Bounds on the charge dispersion of a superconducting island with Josephson energy −4 cos φ − 5 cos 6φ

A superconducting island has H = 4(n − g)² + V in units of its charging energy e²/2C, with V = −4 cos φ − 5 cos 6φ. The phase φ has period 2π, and n = −i d/dφ counts Cooper pairs, with no cut-off. The offset charge is g. Bound the charge dispersion, Δ, which is the ground energy at g = ½ minus that at g = 0.

Bounds, including derived ones, are rounded outwards (lower ones down, upper ones up). The relative width of Δ's interval comes from the printed numbers.

Gauging g away makes ψ periodic at g = 0 and antiperiodic at g = ½. Let E₀ be the lowest periodic level, and E₊ and E₋ the lowest even and odd antiperiodic ones, so that Δ = min(E₊, E₋) − E₀. In z = cos φ, V = −160z⁶ + 240z⁴ − 90z² − 4z + 5. Each of these states has the sign of a known function G, so μₜ = ∫zᵗ Gψ dφ are moments of a positive measure (Handy and Bessis). Write (H − E)Gh = GR, with primes for d/dz. Then ∫GRψ = 0 for h = zᵗ is their recursion, and their Hankel minors are nonnegative.
For E₀, with G = 1 and μ₀ = 1:
  R = (4z² − 4)h″ + 4zh′ + (−160z⁶ + 240z⁴ − 90z² − 4z + 5 − E)h
  −160μₜ₊₆ + 240μₜ₊₄ − 90μₜ₊₂ − 4μₜ₊₁ + [(4t² + 5) − E]μₜ − 4t(t − 1)μₜ₋₂ = 0
  μ₆ = (5 − E − 4μ₁ − 90μ₂ + 240μ₄)/160
  μ₇ = (9μ₁ − Eμ₁ − 4μ₂ − 90μ₃ + 240μ₅)/160
  μ₈ = (−1 − 3E − 12μ₁ − 228μ₂ − 2Eμ₂ − 8μ₃ + 540μ₄)/320
  μ₄μ₆ − μ₅² = (5μ₄ − Eμ₄ − 4μ₁μ₄ − 90μ₂μ₄ + 240μ₄² − 160μ₅²)/160 ≥ 0
For E₊, with G = cos(φ/2) and μ₀ = 1:
  R = (4z² − 4)h″ + (8z − 4)h′ + (−160z⁶ + 240z⁴ − 90z² − 4z + 6 − E)h
  −160μₜ₊₆ + 240μₜ₊₄ − 90μₜ₊₂ − 4μₜ₊₁ + [2(2t² + 2t + 3) − E]μₜ − 4tμₜ₋₁ − 4t(t − 1)μₜ₋₂ = 0
  μ₆ = (6 − E − 4μ₁ − 90μ₂ + 240μ₄)/160
  μ₇ = (−4 + 14μ₁ − Eμ₁ − 4μ₂ − 90μ₃ + 240μ₅)/160
  μ₈ = (2 − 3E − 28μ₁ − 210μ₂ − 2Eμ₂ − 8μ₃ + 540μ₄)/320
  μ₄μ₆ − μ₅² = (6μ₄ − Eμ₄ − 4μ₁μ₄ − 90μ₂μ₄ + 240μ₄² − 160μ₅²)/160 ≥ 0
For E₋, with G = sin(φ/2) and μ₀ = 1:
  R = (4z² − 4)h″ + (8z + 4)h′ + (−160z⁶ + 240z⁴ − 90z² − 4z + 6 − E)h
  −160μₜ₊₆ + 240μₜ₊₄ − 90μₜ₊₂ − 4μₜ₊₁ + [2(2t² + 2t + 3) − E]μₜ + 4tμₜ₋₁ − 4t(t − 1)μₜ₋₂ = 0
  μ₆ = (6 − E − 4μ₁ − 90μ₂ + 240μ₄)/160
  μ₇ = (4 + 14μ₁ − Eμ₁ − 4μ₂ − 90μ₃ + 240μ₅)/160
  μ₈ = (2 − 3E + 4μ₁ − 210μ₂ − 2Eμ₂ − 8μ₃ + 540μ₄)/320
  μ₄μ₆ − μ₅² = (6μ₄ − Eμ₄ − 4μ₁μ₄ − 90μ₂μ₄ + 240μ₄² − 160μ₅²)/160 ≥ 0

An h with R > 0 contradicts this, and so excludes E. For G = 1 and E = −1.73,
  h = z⁸ + 10z⁷ + 15.4z⁶ − 12.8z⁵ − 24.24z⁴ + 3.3z³ + 11.64z² + 11.7z + 13.87
  h′ = 8z⁷ + 70z⁶ + 92.4z⁵ − 64z⁴ − 96.96z³ + 9.9z² + 23.28z + 11.7
  h″ = 56z⁶ + 420z⁵ + 462z⁴ − 256z³ − 290.88z² + 19.8z + 23.28
  R = −160z¹⁴ − 1600z¹³ − 2224z¹² + 4448z¹¹ + 7484.4z¹⁰ − 4504z⁹ − 8843.27z⁸ + 2037.7z⁷ + 4904.442z⁶ − 438.184z⁵ − 1294.4952z⁴ + 65.449z³ + 132.9972z² − 9.139z + 0.2251
R is positive for −1 < z < 1, with minimum 0.058 at z ≈ 0.833. As h > 0 too, the local energy E + R/h exceeds E, and E₀ > −1.73 (Barta).
For G = 1 and E = −1.47,
  h = −z⁸ − 10z⁷ − 15z⁶ + 12.7z⁵ + 23.9z⁴ − 3z³ − 11.7z² − 12z − 13.36
  h′ = −8z⁷ − 70z⁶ − 90z⁵ + 63.5z⁴ + 95.6z³ − 9z² − 23.4z − 12
  h″ = −56z⁶ − 420z⁵ − 450z⁴ + 254z³ + 286.8z² − 18z − 23.4
  R = 160z¹⁴ + 1600z¹³ + 2160z¹² − 4432z¹¹ − 7334z¹⁰ + 4432z⁹ + 8735.53z⁸ − 1907.7z⁷ − 4905.25z⁶ + 326.569z⁵ + 1342.833z⁴ − 16.61z³ − 159.699z² − 0.2z + 7.1608
R is positive for −1 < z < 1, with minimum 0.062 at z ≈ 0.954. Here h < 0, so the local energy E + R/h is below E, and E₀ < −1.47.
For G = cos(φ/2) and E = −2,
  h = z⁶ − 1.4z⁴ − 0.06z³ + 0.6z² + 0.2z + 0.73
  h′ = 6z⁵ − 5.6z³ − 0.18z² + 1.2z + 0.2
  h″ = 30z⁴ − 16.8z² − 0.36z + 1.2
  R = −160z¹² + 464z¹⁰ + 9.6z⁹ − 522z⁸ − 50.4z⁷ + 329.2z⁶ + 35z⁵ − 121.76z⁴ − 1.36z³ + 20.62z² − 3.08z + 0.24
R is positive for −1 < z < 1. Also h > 0, so E₊ > −2.
For G = cos(φ/2) and E = −1.35,
  h = −z⁸ − 100z⁷ − 250z⁶ + 80z⁵ + 396z⁴ + 14z³ − 167z² − 133z − 244
  h′ = −8z⁷ − 700z⁶ − 1500z⁵ + 400z⁴ + 1584z³ + 42z² − 334z − 133
  h″ = −56z⁶ − 4200z⁵ − 7500z⁴ + 1600z³ + 4752z² + 84z − 334
  R = 160z¹⁴ + 16000z¹³ + 39760z¹² − 36800z¹¹ − 123270z¹⁰ + 25964z⁹ + 144364.65z⁸ − 4663z⁷ − 77813.5z⁶ − 1776z⁵ + 19404.6z⁴ + 676.9z³ − 1919.45z² − 65.55z + 74.6
R is positive for −1 < z < 1, with minimum 4.1 at z ≈ 0.280. Here h < 0, so the local energy E + R/h is below E, and E₊ < −1.35.
Together these prove only E₊ − E₀ < 0.38. The table has the best bounds found as more moments are used, each with an exactly checked h. Diagonalization guides the search for E.

moments up to | E₀ | E₊ | E₋ | Δ | seconds
z⁶ | [−9.1, 8.5] | [−8.1, 9.5] | [−8.1, 9.6] | ≤ 18.6 | 0.1
z⁸ | [−6.6, 3.6] | [−6.5, 3.7] | [−2.8, 7.5] | ≤ 10.3 | 0.1
z¹⁰ | [−6.6, 3.6] | [−6.3, 3.6] | [−2.6, 7.2] | ≤ 10.2 | 0.1
z¹² | [−2.6, 0.5] | [−1.86, −0.7] | [1.0, 3.1] | ≤ 1.9 | 0.2
z¹⁶ | [−1.70, −1.51] | [−1.57, −1.39] | [2.20, 2.38] | ≤ 0.31 | 0.2
z²⁰ | [−1.60367, −1.60282] | [−1.48126, −1.48041] | [2.28735, 2.28822] | [0.12156, 0.12326] | 0.4
z²⁴ | [−1.60332, −1.60318] | [−1.480851, −1.480815] | [2.287738, 2.287813] | [0.122329, 0.122505] | 0.6
z²⁸ | [−1.6032487, −1.6032470] | [−1.4808345, −1.4808330] | [2.2877771, 2.2877787] | [0.1224125, 0.1224157] | 1

The last interval for Δ has a width of 2.6×10⁻⁵ times its midpoint. At g = ½ the ground state is even about φ = 0 in this gauge, and the first excitation energy lies in [3.7686101, 3.7686132].

The same method gives Δ as the capacitance is scaled, with V and the unit of energy kept.

factor | Δ
0.5 | [0.68870, 0.68911]
1 | [0.1224125, 0.1224157]
2 | [0.0102590, 0.0102688]
3 | [0.00147845, 0.00147891]